Is there a bond in the 2pσ state of NH⁷⁺?

An electron in ℝ³ has H = −½Δ − 7/r_A − 1/r_B in atomic units, with A and B fixed R apart. In ξ = (r_A+r_B)/R and η = (r_B−r_A)/R, the level that becomes 2p in the united atom, 2pσ, has axial angular momentum m = 0, no node in ξ and one node in η. With its energy E(R), does W = E + 7/R have a well, or dip under its limit at infinite R?

Bounds are rounded outwards (lower ones down, upper ones up), with distances after "good to" rounded up. The percentage and the limit on t come from the printed numbers, and are rounded down.

1sσ and 2pσ never cross, so at large R they end at −49/2 (n = 1 on A) and −49/8 (n = 2 on A), 2pσ with parabolic numbers n₁ = 0, n₂ = 1. There W ≈ −49/8 + 6/R − 3/(7R²) − 6/(49R³) (uncertified), which repels at long range through the charges 1 and 6 of the fragments.

With E = −2p²/R², 2r_Ar_B(H−E) is the sum of X = −∂(ξ²−1)∂ + p²(ξ²−1) − 8Rξ on ξ > 1 and Y = −∂(1−η²)∂ + p²(1−η²) − 6Rη on |η| < 1. X's lowest eigenvalue α and Y's second β grow with p and cancel at the level, so 2pσ lies above a trial energy exactly when α + β > 0 there. On Laguerre and Legendre series, X and Y are diagonal plus a sum of squares. Dropping the squares beyond a cut gives exact floors under α and β, and zeroing the coefficients beyond it gives ceilings. At R = 1.49, cuts at N Laguerre and L Legendre terms give:
N | L | W ≥ | W ≤ | above −49/8?
2 | 3 | −14.23 | −1.13 | undecided
2 | 5 | −3.17 | −2.26 | yes
2 | 7 | −2.37 | −2.35 | yes

By the virial theorem the product RE falls as R grows, with slope −⟨−½Δ⟩. So a floor under E at R keeps W ≥ −49/8 inwards as far as (RE + 7)/(−49/8). From R = 12:
E(12) ≥ −6.22, so RW ≥ 12×(−6.22) + 7 = −67.64, good to 11.05.
E(11.05) ≥ −6.22, so RW ≥ 11.05×(−6.22) + 7 = −61.731, good to 10.08.
E(10.08) ≥ −6.23, so RW ≥ 10.08×(−6.23) + 7 = −55.7984, good to 9.11.
E(9.11) ≥ −6.25, so RW ≥ 9.11×(−6.25) + 7 = −49.9375, good to 8.16.
E(8.16) ≥ −6.26, so RW ≥ 8.16×(−6.26) + 7 = −44.0816, good to 7.2.
E(7.2) ≥ −6.28, so RW ≥ 7.2×(−6.28) + 7 = −38.216, good to 6.24.
E(6.24) ≥ −6.3, so RW ≥ 6.24×(−6.3) + 7 = −32.312, good to 5.28.
E(5.28) ≥ −6.34, so RW ≥ 5.28×(−6.34) + 7 = −26.4752, good to 4.33.
E(4.33) ≥ −6.39, so RW ≥ 4.33×(−6.39) + 7 = −20.6687, good to 3.38.
E(3.38) ≥ −6.47, so RW ≥ 3.38×(−6.47) + 7 = −14.8686, good to 2.43.
E(2.43) ≥ −6.63, so RW ≥ 2.43×(−6.63) + 7 = −9.1109, good to 1.49.
E(1.49) ≥ −7.06, so RW ≥ 1.49×(−7.06) + 7 = −3.5194, good to 0.58.
E(0.58) ≥ −8.38, so RW ≥ 0.58×(−8.38) + 7 = 2.1396, which isn't negative.
These 13 steps (80 ms) prove W ≥ −49/8 for all R ≤ 12. They exclude neither a well above −49/8 nor one beyond 12. The 6/R alone would allow steps of 6/(49/8) ≈ 0.98; the first is 0.95, and the shortest but the last 0.91.

At R = 1.49, E ≤ −7.054 lies at least 0.929 under −49/8, which is at least 19.7% of the repulsion 7/1.49. Multiplying both charges by t and dividing R by t multiplies E by t² and the repulsion by t³, so 2pσ would dip under its limit for t < 0.197.